Ground state of a quantum graph with one independent loop and six Dirichlet ends

The wires are AB, AC, EH of length 2; AG, CD, CE, BO, GO, HO of length 3; DF, EG, BO, DO, HO of length 6. On each, the Hamiltonian is −d²/dx². At an end marked O, ψ = 0. At the vertices A to H, ψ is continuous and its outgoing slopes add up to zero. Bound the lowest level λ₁.

Bounds are rounded outwards (lower ones down, upper ones up), and the tabulated energies are rounded up. Gaps come from the printed bounds.

The total length is 54, and cutting DF would isolate a part from O, so rearrangement onto an interval with one free end gives λ₁ ≥ π²/11664 ≥ 0.000846.

The torsion function w solves −w″ = 1. Its vertex values, named after the vertices, obey Σ(own − neighbour's)/ℓ = Σℓ/2, summed over a vertex's wires, of lengths ℓ:

8A − 3B − 3C − 2G = 21
−A + 2B = 11
−3A + 7C − 2D − 2E = 24
−2C + 4D − F = 45
−2C + 6E − G − 3H = 33
−D + F = 18
−2A − E + 5G = 36
−E + 2H = 11

So (A, B, C, D, E, F, G, H) = (6339, 4198, 7911, 9201, 6735, 12567, 5229, 4396)/187.

wire | ℓ | w, with x from the first end | maximum | ∫w | ∫w²
AB | 2 | 6339/187 − 1767x/374 − x²/2 | 33.90 at A | 57.01 | 1647.2
AC | 2 | 6339/187 + 973x/187 − x²/2 | 42.30 at C | 76.87 | 2966.3
AG | 3 | 6339/187 − 179x/374 − x²/2 | 33.90 at A | 95.04 | 3020.1
CD | 3 | 7911/187 + 1421x/374 − x²/2 | 49.20 at D | 139.51 | 6500.1
CE | 3 | 7911/187 − 223x/374 − x²/2 | 42.30 at C | 119.73 | 4788.8
DF | 6 | 9201/187 + 6x − x²/2 | 67.20 at F | 367.22 | 22647.8
EG | 6 | 6735/187 + 310x/187 − x²/2 | 37.39 at x = 310/187 | 209.94 | 7388.7
EH | 2 | 6735/187 − 1965x/374 − x²/2 | 36.02 at E | 60.19 | 1837.6
BO | 3 | 4198/187 − 6713x/1122 − x²/2 | 22.45 at B | 35.92 | 556.5
BO | 6 | 4198/187 − 416x/561 − x²/2 | 22.45 at B | 85.35 | 1476.8
DO | 6 | 9201/187 − 1945x/374 − x²/2 | 49.20 at D | 165.61 | 5792.4
GO | 3 | 5229/187 − 2925x/374 − x²/2 | 27.96 at G | 44.19 | 846.8
HO | 3 | 4396/187 − 7109x/1122 − x²/2 | 23.51 at H | 37.51 | 607.5
HO | 6 | 4396/187 − 515x/561 − x²/2 | 23.51 at H | 88.52 | 1593.2

For a positive function, the least value of −w″/w is a lower bound (Barta), so λ₁ ≥ 1/max w ≥ 0.01488. As a trial state, w gives λ₁ ≤ ∫w/∫w² ≈ 1583/61670, at most 0.02567.

Grounding one more vertex (ψ = 0 there) gives a lowest level of at most λ₂. The new torsion function peaks at 52.00 for A, 61.19 for B, 39 for C, 26.95 for D, 54.22 for E, 32.67 for F, 59.69 for G and 61.65 for H. With D grounded it has A = 43647/2083, B = 33280/2083, C = 40197/2083, E = 50223/2083, F = 18, G = 42501/2083, H = 36568/2083 and peaks on EG, so Barta gives λ₂ ≥ 0.0371.

With more digits, the energy of w is 1582.63/61669.9 ≈ 0.025663, and its variance is 54/61669.9 − 0.025663² ≈ 0.000217. Temple's bound is 0.025663 − 0.000217/(0.0371 − 0.025663), so λ₁ ≥ 0.00668, no better than Barta's 0.01488. Each further step solves −v″ = w and replaces w by v. The table gives its energy and variance, and Temple's bound both with λ₂ ≥ 0.0371 and with λ₂ ≥ 0.054, which an exact count of levels proves.

step | upper | variance | lower, with 0.0371 | with 0.054 | smaller gap/upper | time so far
1 | 0.025663 | 0.000217 | 0.00668 | 0.01800 | 30% | <1 ms
2 | 0.023502 | 1.35×10⁻⁵ | 0.02250 | 0.02305 | 1.9% | 2 ms
3 | 0.023165 | 2.32×10⁻⁶ | 0.022998 | 0.023089 | 0.33% | 4 ms
4 | 0.023104 | 4.2×10⁻⁷ | 0.023073 | 0.023090 | 0.061% | 6 ms